Stability against breakup of charges (−2, −2, −2, +3, +3) of masses (2, 2, 2, 1, 1) in a plane

Five point charges move in a continuous plane, with H = Σ pᵢ²/2mᵢ + Σᵢ<ⱼ qᵢqⱼ/rᵢⱼ and ħ = 1. Particles 1 to 5 have charges −2, −2, −2, +3, +3 and masses 2, 2, 2, 1, 1. E is the bottom of the spectrum, at zero total momentum. No exclusion principle is imposed, as if identical particles were bosons or all had different internal states. Labels such as 14 name groups of particles. Is there a bound state, and by how much?

All bounds are rounded outwards (lower ones down, upper ones up). Percentages come from the printed numbers and, except the first trial function's, are rounded down.

By the HVZ theorem the continuum starts at the lowest breakup into two fragments. A trial energy proves binding only against lower bounds on those. A fragment with no attraction counts as 0, and a pair with attraction −g/r and ν = 1/mᵢ + 1/mⱼ has −2g²/ν. Triples are bounded below by a verified local energy (Barta) or by their pairs, and quadruples by a splitting into triples. Upper bounds come from Gaussians or from their own breakups. Rounded outwards:
14, 15, 24, 25, 34, 35: g = 6, ν = 1.5, energy −48
124, 125, 134, 135, 234, 235: [−66.989, −66.592], at least 38% below its pair 14
145, 245, 345: [−48.122, −48.000], not shown to be below its pair 14
1234, 1235: [−75.514, −66.592]
1245, 1345, 2345: [−122.523, −101.371]

The breakups, up to symmetry, are:
fragments | their charges | energy
124 + 35 | −1, +1 | [−114.989, −114.592]
1245 + 3 | +2, −2 | [−122.523, −101.371]
1234 + 5 | −3, +3 | [−75.514, −66.592]
145 + 23 | +4, −4 | [−48.122, −48.000]
123 + 45 | −6, +6 | 0
The threshold is in [−122.523, −114.592]. If the lowest breakup has oppositely charged fragments, their 1/r tail binds them. Here every breakup is of that type. So the system is bound whatever a trial function gives.

A first trial function is exp(−Σ aᵢⱼrᵢⱼ²), with a₁₄ = a₁₅ = a₂₄ = a₂₅ = a₃₄ = a₃₅ = 8.6 and the rest zero. Its kinetic energy is Σaν ≈ (6 × 8.6 × 1.5) ≈ 77.4. Each ⟨1/r⟩ is √(2π/Ω), where Ω is the pair's resistance in a network of conductances aᵢⱼ: Ω₁₂ = Ω₁₃ = Ω₂₃ = 0.1163, Ω₁₄ = Ω₁₅ = Ω₂₄ = Ω₂₅ = Ω₃₄ = Ω₃₅ = 0.07752, Ω₄₅ = 0.07752. The potential energy is 12 × 7.350 − 36 × 9.003 + 9 × 9.003 ≈ −154.9. The total, about −77.5, is 37% short of −122.523.

Sums of such Gaussians, symmetrized and with every aᵢⱼ locally optimized as a random search adds terms, under a growing cap on their widths, give in ball arithmetic the upper bounds U. Margins are relative, and rounded down.
Gaussians | U | margin below −122.523 | below −114.592 (no proof) | seconds
1 | −116.4 | −5.00% | 1.57% | 0.02
4 | −133.9 | 9.28% | 16.8% | 0.2
12 | −139.1 | 13.5% | 21.3% | 0.9
35 | −139.864 | 14.1% | 22.0% | 2.6
100 | −139.970 | 14.2% | 22.1% | 8.7
300 | −139.981 | 14.2% | 22.1% | 68

U first passes −122.523 with four Gaussians. The system is bound, by at least 17.4. A separate splitting of H into triples gives E ≥ −197.27, so the binding energy is at most 82.7.

In the last trial state (⟨1/r⟩ is rounded so as to raise the energy, and ⟨r⟩ is uncertified):
pairs | qᵢqⱼ | ⟨1/r⟩ | ⟨r⟩ | ⟨r⟩ of the pair alone
12, 13, 23 | +4 | 7.9335 | 0.192 | –
14, 15, 24, 25, 34, 35 | −6 | 12.262 | 0.162 | 0.125
45 | +9 | 7.3640 | 0.203 | –